Ising model on the sodalite net, with J₁, J₃, J₄, J₅ and J₆

The infinite sodalite net has sites (2,1,0), (1,2,0), (2,0,1), (0,2,1), (1,0,2), (0,1,2), repeated with periods (2,2,2), (2,−2,2) and (−2,2,2), with metric R² = x² + y² + z². Each site has a spin σ = ±1, and H = Σ J σᵢσⱼ, counting each pair once, with couplings labelled by symmetry class.

class | R² | example | pairs per site
1 | 2 | (2,1,0) to (1,2,0) | 2
3 | 6 | (1,2,0) to (2,0,1) | 4
4 | 8 | (2,1,0) to (0,1,2) | 2
5 | 10 | (−2,1,0) to (1,2,0) | 4
6 | 12 | (1,2,0) to (−1,0,2) | 4

Bound the ground-state energy per site, E₀, for (J₁, J₃, J₄, J₅, J₆) = (6, 2, 1, −1, −1), (10, 5, −7, 9, 1), (5, 3, 3, 3, −1), (8, 3, −1, −4, −1) and (4, 2, −2, −1, 1).

With spatial averages C = ⟨σᵢσⱼ⟩, the energy per site is E = 2J₁C₁ + 4J₃C₃ + 2J₄C₄ + 4J₅C₅ + 4J₆C₆. An inequality that holds in every state of a small cluster can be averaged over all the cluster's symmetry images. That makes it a linear constraint on these moments in any configuration, periodic or not. Below, a, b, c, … are the values on a cluster's sites, in order, and brackets give the classes of their pairs. Each step adds a constraint that the last optimum violates, and minimizes E again. The steps were picked from a wider search, with the final certificate known.

For (6, 2, 1, −1, −1), E = 12C₁ + 8C₃ + 2C₄ − 4C₅ − 4C₆. Term by term, E ≥ −30 at the moments (C₁, C₃, C₄, C₅, C₆) = (−1, −1, −1, 1, 1).
On the triangle a (2,1,0), b (1,2,0), c (2,0,1) [ab, ac in class 1; bc in 3], ⟨(a+b+c)²⟩ = 3 + 4C₁ + 2C₃ ≥ 1, as the sum is odd, so L₁ = 1 + 2C₁ + C₃ ≥ 0. It was −2 at the last optimum; now linear programming gives E ≥ −18 at (0, −1, −1, 1, 1).
On the triangle a (2,1,0), b (−1,2,0), c (1,0,2) [ac in 3; ab in 5; bc in 6], (a−b+c)² ≥ 1 gives L₂ = 1 + C₃ − C₅ − C₆ ≥ 0. It was −2; now E ≥ −14 at (−1, 1, −1, 1, 1).
On (1,−2,0), (2,1,0), (1,0,2) [bc in 3; ac in 4; ab in 5], (a−b+c)² ≥ 1 gives L₃ = 1 − C₃ + C₄ − C₅ ≥ 0. It was −2; now E ≥ −12 at (−1/2, 0, −1, 0, 1).
On (2,1,0), (2,0,1), (0,2,1) [ab in 1; ac in 3; bc in 4], (a+b+c)² ≥ 1 gives L₄ = 1 + C₁ + C₃ + C₄ ≥ 0. It was −1/2; now E ≥ −58/5 at (−3/5, 1/5, −3/5, 1/5, 1).
On (0,2,−1), (2,1,0), (2,0,1) [bc in 1; ab in 3; ac in 6], (b+c−a)² ≥ 1 gives L₅ = 1 + C₁ − C₃ − C₆ ≥ 0. It was −4/5; now E ≥ −11 at (−1/2, 0, −1/2, 1/2, 1/2).
On a (2,0,−1), b (2,1,0), c (3,2,0), d (0,2,1), e (1,0,2) [ab, bc in 1; ac, bd, be, de in 3; ae, cd in 5; ad, ce in 6], ⟨(a+b+c−d−e)²⟩ = 5 + 4C₁ − 4C₅ − 4C₆ ≥ 1, so L₆ = 1 + C₁ − C₅ − C₆ ≥ 0. It was −1/2; now E ≥ −10 at (−1/3, −1/3, −1/3, 1, −1/3).
On a (2,1,0), b (1,2,0), c (2,0,1), d (0,2,1), e (1,0,2) [ab, ac, bd, ce in 1; ad, ae, bc, de in 3; be, cd in 4], ⟨(a+b+c+d+e)²⟩ = 5 + 8C₁ + 8C₃ + 4C₄ ≥ 1, so L₇ = 1 + 2C₁ + 2C₃ + C₄ ≥ 0. It was −2/3; now E ≥ −26/3 at (−1/3, −1/3, 1/3, 1, −1/3).
The certificate is E + 26/3 = (8/3)L₁ + (4/3)L₂ + (8/3)L₆ + 2L₇, in which no term is negative. From above, a search of periodic cells suggests σ = −1 only at (2,1,0), (0,2,1), (0,1,2), with periods (2,2,2), (2,−2,2), (−2,2,2) (6-site cell). Per cell 8 of 12, 16 of 24, 4 of 12, 16 of 24 and 0 of 24 pairs are antiparallel, and the moments are (−1/3, −1/3, 1/3, −1/3, 1), so E₀ = −26/3.
Relative to the ordering energy (a uniformly random configuration’s energy minus this one’s), 26/3, the gap went 246%, 108%, 62%, 38%, 34%, 27%, 15%, 0, and dropping one constraint reopens it to 15% (L₁), 15% (L₂), 21% (L₆) or 15% (L₇).

For (10, 5, −7, 9, 1), E = 20C₁ + 20C₃ − 14C₄ + 36C₅ + 4C₆. With L₁ to L₇, E ≥ −74 at (0, −1, 1, −1, −1).
On (1,−2,0), (2,1,0), (2,0,1) [bc in 1; ac in 3; ab in 5], (a+b+c)² ≥ 1 gives L₈ = 1 + C₁ + C₃ + C₅ ≥ 0. It was −1; now E ≥ −54 at (−1, 1, 1, −1, −1).
On the sites of L₃, (a+b−c)² ≥ 1 gives L₉ = 1 − C₃ − C₄ + C₅ ≥ 0. It was −2, but (1, −1, 1, −1, −1) still reaches −54.
On (1,2,0), (2,0,1), (0,1,2) [all pairs in class 3], (a+b+c)² ≥ 1 gives L₁₀ = 1 + 3C₃ ≥ 0. It was −2; now E ≥ −134/3 at (1/3, −1/3, 1/3, −1, −1).
On the sites of L₂, (a+b+c)² ≥ 1 gives L₁₁ = 1 + C₃ + C₅ + C₆ ≥ 0. It was −4/3; now E ≥ −122/3 at (−1/3, −1/3, 1, −1/3, −1/3).
On the sites of L₆, ⟨(a+b+c+d+e)²⟩ = 5 + 4C₁ + 8C₃ + 4C₅ + 4C₆ ≥ 1, so L₁₂ = 1 + C₁ + 2C₃ + C₅ + C₆ ≥ 0. It was −2/3; now E ≥ −118/3 at (1/3, −1/3, 1/3, −1, 1/3).
On the tetrahedron a (0,1,−2), b (3,2,0), c (2,0,1), d (0,2,1) [bc in 3; cd in 4; ad, bd in 5; ab, ac in a further class 7, with R² = 14], ⟨(a+b−c+2d)²⟩ = 7 − 2C₃ − 4C₄ + 8C₅ ≥ 1, so L₁₃ = 3 − C₃ − 2C₄ + 4C₅ ≥ 0. It was −4/3; now E ≥ −38 at (−1/3, −1/3, 1, −1/3, 1/3).
The certificate is E + 38 = 6L₁ + 4L₈ + 3L₁₀ + 4L₁₂ + 7L₁₃. Take σ = −1 only at (2,1,0), (1,2,0), (3,2,0), (1,0,2), (3,0,2), (0,1,2), with periods (4,0,0), (0,4,0), (0,0,4) (12-site cell). Per cell 16 of 24, 32 of 48, 0 of 24, 32 of 48 and 16 of 48 pairs are antiparallel, which matches the optimum, so E₀ = −38.
Relative to the ordering energy, 38, the gap went 95%, 42%, 42%, 18%, 7.0%, 3.5%, 0, and dropping one constraint reopens it to 3.5% (L₈), 7.0% (L₁₂) or 3.5% (L₁₃). Dropping just L₁ or L₁₀ costs nothing. For general couplings the multipliers are J₁ − 2J₄ − 2J₅ on L₁, 4J₄ + 4J₅ − 4J₆ on L₈, (4J₃ − J₁ − 3J₄ − 2J₅ − 4J₆)/3 on L₁₀, 4J₆ on L₁₂ and −J₄ on L₁₃. Varying J₆ alone, the proof holds for 0 ≤ J₆ ≤ 2. Below 0 the structure is beaten by σ = −1 only where y ≡ 1 mod 2 (6-site cell), with moments (−1/3, −1/3, 1, −1/3, 1).

For (5, 3, 3, 3, −1), E = 10C₁ + 12C₃ + 6C₄ + 12C₅ − 4C₆. With L₁ to L₁₃, E ≥ −68/3 at (1/3, −1/3, −1, −1, 1).
On the sites of L₃, (a+b+c)² ≥ 1 gives L₁₄ = 1 + C₃ + C₄ + C₅ ≥ 0. It was −4/3; now E ≥ −84/5 at (−1/5, −1/5, −1/5, −3/5, 1).
On the sites of L₂, (a+b−c)² ≥ 1 gives L₁₅ = 1 − C₃ + C₅ − C₆ ≥ 0. It was −2/5; now E ≥ −140/9 at (−1/9, −1/3, −1/9, −5/9, 7/9).
On a (2,0,−1), b (2,−1,0), c (1,2,0), d (3,2,0), e (2,0,1), f (1,0,2), add these lines, whose means follow the arrows:
  ab + be + ef → 3C₁
  ac + bf + ce → 3C₃
  2cf → 2C₄
  af + bc → 2C₅
  −df → −C₆
  ae − cd → 0, in a further class 2, with R² = 4
Over 2⁶ states the least sum is −3, so L₁₆ = 3 + 3C₁ + 3C₃ + 2C₄ + 2C₅ − C₆ ≥ 0. It was −4/9; now E ≥ −44/3 at (0, −1/3, 0, −2/3, 2/3).
On the tetrahedron a (1,0,−2), b (−1,2,0), c (2,3,0), d (2,0,1) [bc, cd, da in 5; ab in 6], one of a = b, b ≠ c, c ≠ d, d ≠ a must fail. Their failure rates obey (1 − C₆)/2 + 3(1 + C₅)/2 ≥ 1, or L₁₇ = 2 + 3C₅ − C₆ ≥ 0. It was −2/3; now E ≥ −124/9 at (−1/9, −1/3, −1/9, −5/9, 1/3).
The certificate is E + 124/9 = 4L₇ + (4/9)L₁₀ + (2/3)L₁₄ + (2/3)L₁₆ + (10/3)L₁₇. Take σ = −1 only at (1,2,−4), (3,2,−4), (2,0,−3), (1,0,−2), (3,0,−2), (2,0,−1), (1,2,0), (3,2,0), (0,2,1), (0,1,2), (0,3,2), (2,0,3), (2,1,4), (2,3,4), (2,0,5), (0,1,6), (0,3,6), (0,2,7), with periods (4,0,0), (0,4,0), (0,0,12) (36-site cell). Per cell 40 of 72, 96 of 144, 40 of 72, 112 of 144 and 48 of 144 pairs are antiparallel, which matches the optimum, so E₀ = −124/9.
Relative to the ordering energy, 124/9, the gap went 65%, 22%, 13%, 6.5%, 0, and dropping one constraint reopens it to 3.7% (L₁₀), 1.6% (L₁₆) or 6.5% (L₁₇). Dropping just L₇ or L₁₄ costs nothing. For general couplings the multipliers are 2J₁ − 2J₄ + 4J₅ + 12J₆ on L₇, (12J₃ − 4J₁ − 4J₄ − 4J₅ − 12J₆)/9 on L₁₀, (4J₄ + 4J₅ + 12J₆ − 2J₁)/3 on L₁₄, (4J₄ − 2J₁ − 8J₅ − 24J₆)/3 on L₁₆ and (2J₁ − 4J₄ + 8J₅ + 12J₆)/3 on L₁₇. Varying J₅ alone, the proof holds for 5/2 ≤ J₅ ≤ 13/4. Below 5/2 the structure is beaten by σ = −1 only at (2,1,0), (0,2,1), (0,1,2), with periods (2,2,2), (2,−2,2), (−2,2,2) (6-site cell), with moments (−1/3, −1/3, 1/3, −1/3, 1).

For (8, 3, −1, −4, −1), E = 16C₁ + 12C₃ − 2C₄ − 16C₅ − 4C₆. With L₁ to L₁₇, E ≥ −26 at (−1/3, −1/3, 1, 1, −1/3).
On (−1,2,0), (2,3,0), (2,0,1) [ab, bc in 5; ac in 7], (a−b+c)² ≥ 1 gives 1 − 2C₅ + C₇ ≥ 0. On a (2,1,0), b (−1,2,0), c (2,0,1), d (1,0,2), e (0,3,2) [ac, cd in 1; ad, be in 3; ab, de in 5; ae, bd in 6; bc, ce in 7], ⟨(a−b+c+d−e)²⟩ = 5 + 4C₁ + 4C₃ − 4C₅ − 4C₆ − 4C₇ ≥ 1, so 1 + C₁ + C₃ − C₅ − C₆ − C₇ ≥ 0. Adding these two cancels C₇ and leaves L₁₈ = 2 + C₁ + C₃ − 3C₅ − C₆ ≥ 0. It was −4/3; now E ≥ −98/5 at (−2/5, −1/5, 1, 4/5, −1).
On a (2,0,−1), b (2,−1,0), c (2,1,0), d (1,2,0), e (3,2,0), f (2,0,1), g (0,2,1), k (1,0,2), l (3,0,2), m (0,1,2), add:
  3(cd + ce + fk + fl) + 2(cf + dg + gm + km) + ac + bf − 4ab → 18C₁
  4(ad + bk) + 3(ae + bl) − (ck + df) → 12C₃
  −(cm + fg) − 2el − 4dk → −8C₄
  −2(eg + lm) − 4(ak + bd) − 5(al + be) → −22C₅
  ag + bm − 3(dl + ek) → −4C₆
  3(de + kl) − 3(af + bc) → 0, in class 2
  am + bg − (em + gl) → 0, in class 7
Over 2¹⁰ states the least sum is −20, so L₁₉ = 10 + 9C₁ + 6C₃ − 4C₄ − 11C₅ − 2C₆ ≥ 0. It was −28/5; now E ≥ −16 at (−1/2, 0, 0, 1/2, 0).
The certificate is E + 16 = (1/2)L₁ + (1/2)L₆ + 2L₇ + (3/2)L₁₈ + L₁₉. Take σ = −1 only at (1,0,−2), (2,0,−1), (−2,1,0), (−1,2,0), (1,2,0), (2,3,0), (0,−2,1), (2,0,1), (0,−1,2), (3,0,2), (0,1,2), (0,2,3), with periods (4,4,0), (4,0,4), (0,4,4) (24-site cell). Per cell 36 of 48, 48 of 96, 24 of 48, 24 of 96 and 48 of 96 pairs are antiparallel, which matches the optimum, so E₀ = −16.
Relative to the ordering energy, 16, the gap went 63%, 23%, 0, and dropping one constraint reopens it to 0.19% (L₁), 0.54% (L₆), 5.2% (L₇), 5.7% (L₁₈) or 23% (L₁₉). As C₄ = (11/4)L₁ − (5/4)L₆ − L₇ + (9/4)L₁₈ − (1/2)L₁₉, any configuration within ε of E₀ has −(5/2)ε ≤ C₄ ≤ (11/2)ε.

For (4, 2, −2, −1, 1), E = 8C₁ + 8C₃ − 4C₄ − 4C₅ + 4C₆. With L₁ to L₁₉, E ≥ −116/9 at (−5/9, 1/9, 1, 1/3, −1).
On the sites of L₃, (b+c−a)² ≥ 1 gives L₂₀ = 1 + C₃ − C₄ − C₅ ≥ 0. It was −2/9; now E ≥ −12 at (−13/19, 7/19, 1, 7/19, −1).
On the sites of L₅, (a+b+c)² ≥ 1 gives L₂₁ = 1 + C₁ + C₃ + C₆ ≥ 0. It was −6/19; now E ≥ −180/17 at (−11/17, 5/17, 1, 5/17, −11/17).
On the sites of L₄, (a+b−c)² ≥ 1 gives L₂₂ = 1 + C₁ − C₃ − C₄ ≥ 0. It was −16/17; now E ≥ −188/19 at (−9/19, −1/19, 11/19, 7/19, −9/19).
On a (0,2,−1), b (2,1,0), c (3,2,0), d (2,0,1), e (1,0,2) [bc, bd, de in 1; ab, be, cd in 3; ac in 5; ad, ce in 6; ae in 7], ⟨(a+b+c+d+e)²⟩ = 5 + 6C₁ + 6C₃ + 2C₅ + 4C₆ + 2C₇ ≥ 1, so 2 + 3C₁ + 3C₃ + C₅ + 2C₆ + C₇ ≥ 0. On a (2,−1,0), b (1,2,0), c (2,0,1), d (0,2,1), e (−1,0,2) [ac, bd in 1; bc, de in 3; cd in 4; ab, ce in 5; be in 6; ad, ae in 7], ⟨(b+d+e−a−c)²⟩ = 5 + 4C₁ − 2C₄ − 4C₅ + 2C₆ − 4C₇ ≥ 1, so 2 + 2C₁ − C₄ − 2C₅ + C₆ − 2C₇ ≥ 0. Adding these two with weights 2 and 1 cancels C₇ and leaves L₂₃ = 6 + 8C₁ + 6C₃ − C₄ + 5C₆ ≥ 0. It was −20/19; now E ≥ −64/7 at (−2/7, 2/7, 3/7, 6/7, −1).
On the sites of L₈, (b+c−a)² ≥ 1 gives L₂₄ = 1 + C₁ − C₃ − C₅ ≥ 0. It was −3/7; now E ≥ −172/19 at (−37/95, 7/95, 51/95, 51/95, −53/95).
On a (2,0,−1), b (0,2,−1), c (2,−1,0), d (2,1,0), e (1,2,0), f (2,0,1), g (0,2,1), k (1,0,2), l (0,1,2), add:
  3(be + kl) + 2(ac + cf + df + fk + gl) → 16C₁
  5ck + 2(bd + dk) − 3el → 6C₃
  −2ab − 3ek → −5C₄
  −3ce − 5bl → −8C₅
  5cl + 2(ag + bf) → 9C₆
  2cd − 2bg → 0, in class 2
  2(al + cg) − bk − 3bc → 0, in class 7
Over 2⁹ states the least sum is −14, so L₂₅ = 14 + 16C₁ + 6C₃ − 5C₄ − 8C₅ + 9C₆ ≥ 0. It was −72/19; now E ≥ −133/15 at (−7/20, −3/10, 19/60, 23/60, −13/60).
On a (2,0,−1), b (2,1,0), c (1,2,0), d (3,2,0), e (2,0,1) [ab, bc, bd, be in 1; ae, cd in 2; ac, ad, ce, de in 3], ⟨(a+b+c+d+e)²⟩ = 5 + 8C₁ + 8C₃ + 4C₂ ≥ 1, so 1 + 2C₁ + 2C₃ + C₂ ≥ 0. On a (0,2,−1), b (2,1,0), c (3,2,0), d (2,0,1), e (1,0,2) [bc, bd, de in 1; ab, be, cd in 3; ac in 5; ad, ce in 6; ae in 7], ⟨(a+b+c+d+e)²⟩ = 5 + 6C₁ + 6C₃ + 2C₅ + 4C₆ + 2C₇ ≥ 1, so 2 + 3C₁ + 3C₃ + C₅ + 2C₆ + C₇ ≥ 0. On a (1,0,−2), b (2,1,0), c (−1,2,0), d (1,2,0), e (2,0,1) [bd, be in 1; cd in 2; ab, de in 3; ad in 4; ae, bc in 5; ac in 6; ce in 7], ⟨(b+d+e−a−c)²⟩ = 5 + 4C₁ − 2C₄ − 4C₅ + 2C₆ − 2C₂ − 2C₇ ≥ 1, so 2 + 2C₁ − C₄ − 2C₅ + C₆ − C₂ − C₇ ≥ 0. Adding these three cancels C₂ and C₇ and leaves L₂₆ = 5 + 7C₁ + 5C₃ − C₄ − C₅ + 3C₆ ≥ 0. It was −3/10; now E ≥ −26/3 at (−11/30, −2/15, 23/30, 1/10, −3/10).
The certificate is E + 26/3 = (8/3)L₂₀ + (1/4)L₂₃ + (1/12)L₂₅ + (2/3)L₂₆. Take σ = −1 only at (1,0,−2), (0,1,−2), (0,2,−1), (3,2,0), (2,0,1), (0,2,1), (−1,0,2), (3,0,2), (0,1,2), (0,3,2), (2,1,4), (0,2,5), with periods (0,4,0), (4,0,−4), (2,2,6) (24-site cell). Per cell 28 of 48, 64 of 96, 20 of 48, 24 of 96 and 72 of 96 pairs are antiparallel, and the moments are (−1/6, −1/3, 1/6, 1/2, −1/2), so E₀ = −26/3.
Relative to the ordering energy, 26/3, the gap went 49%, 38%, 22%, 14%, 5.5%, 4.5%, 2.3%, 0, and dropping one constraint reopens it to 16% (L₂₀), 0.85% (L₂₃), 3.8% (L₂₅) or 2.3% (L₂₆). The simpler choice of σ = −1 only where x − y − z ≡ 1 mod 4 (12-site cell) has moments (0, 0, 1, 0, −1), so the certificate's nonzero term is L₂₆ = 1, and it lies (2/3)·1 = 2/3 above the lower bound.

The searches whose results were kept took 1 s.